Temple and Schur bounds for Fe₃ as a sulfide-bridged linear trimer

Sites 1, 3 are Fe²⁺ (s = 2); site 2 is Fe³⁺ (s = 5/2). H = Σ J Sᵢ·Sⱼ over 3 bonds (model values, cm⁻¹):
J = 250 on 1–2
J = 220 on 2–3
J = 130 on 1–3
Bound E(S), the lowest energy of total spin S, and find the ground state's spin.

Bounds are rounded outwards (lower ones down, upper ones up), and the squared elements w and the terms of Schur's sum are rounded up. Errors and differences come from the printed numbers.

With S(…) summing spins, H is H₀ = 130 S₁·S₃ + 220 S(1,3)·S₂ plus V = 30 S₁·S₂. If S(1,3) has spin a, H₀ has Kambe's levels ε = −45 a(a+1) + 110 S(S+1) − 1742.5. Also 30 S₁·S₂ ≥ −30×2×(5/2 + 1) = −210.

By Weyl, a sector's nth level is at least its nth ε − 210; ρ is this bound for n = 2. Its first Kambe state has ⟨H⟩ = η ≥ E, where each bond of V adds J × projection factors × the dot product of the groups it joins. V's squared elements w to other states follow from 6j symbols, and only nonzero ones are listed. Temple gives E ≥ η − Σw/(ρ − η) if η < ρ. The Schur complement gives E ≥ L if L < ρ and Σ w/(ε − 210 − L) ≤ η − L.

S = 3/2, 4 multiplets: a = 4 at ε = −2230, 3 at −1870, 2 at −1600, 1 at −1420.
  η = −2230 + 30×(1/2)×(−25/2) = −2417.5, and ρ = −2080.
  To a = 3 at −1870: w = 30²×135/112 < 1085
  Temple: E ≥ −2417.5 − 1085/337.5 ≥ −2420.72.
  Schur: L = −2420.69 works, as 1085/340.69 ≤ 3.185 ≤ 3.19.

S = 1/2, 2 multiplets: a = 3 at ε = −2200, 2 at −1930.
  η = −2200 + 30×(1/2)×(−10) = −2350, and ρ = −2140.
  To a = 2 at −1930: w = 30²×1 = 900
  Temple: E ≥ −2350 − 900/210 ≥ −2354.29.
  Schur: L = −2354.21 works, as 900/214.21 ≤ 4.202 ≤ 4.21.

Diagonalization certifies −2420.0947 ≤ E(3/2) ≤ −2420.0946. Errors from that upper end, relative to η − E ≈ −2417.5 + 2420.0946 = 2.5946, with Schur and Ritz keeping the lowest Kambe states exactly:
  Weyl: ≥ −2440 (767%)
  Temple: ≥ −2420.72 (24%)
  1 state: ≥ −2420.69 (23%), ≤ −2417.5 (100%)
  2 states: ≥ −2420.1003 (0.22%), ≤ −2420.067 (1.1%)
  3 states: ≥ −2420.0947 (<0.01%), ≤ −2420.0944 (<0.01%)
Second-order perturbation theory, −2417.5 − 1085/360 ≈ −2420.51, is too low by 16% of η − E.

For other spins Weyl gives E(5/2) ≥ −1890 from a = 4, E(7/2) ≥ −1120 from a = 4, E(9/2) ≥ −130 from a = 4, and no less for the rest. So S = 3/2 is lowest, by between −2354.21 + 2420.0946 = 65.8846 and −2350 + 2420.0947 = 70.0947 cm⁻¹.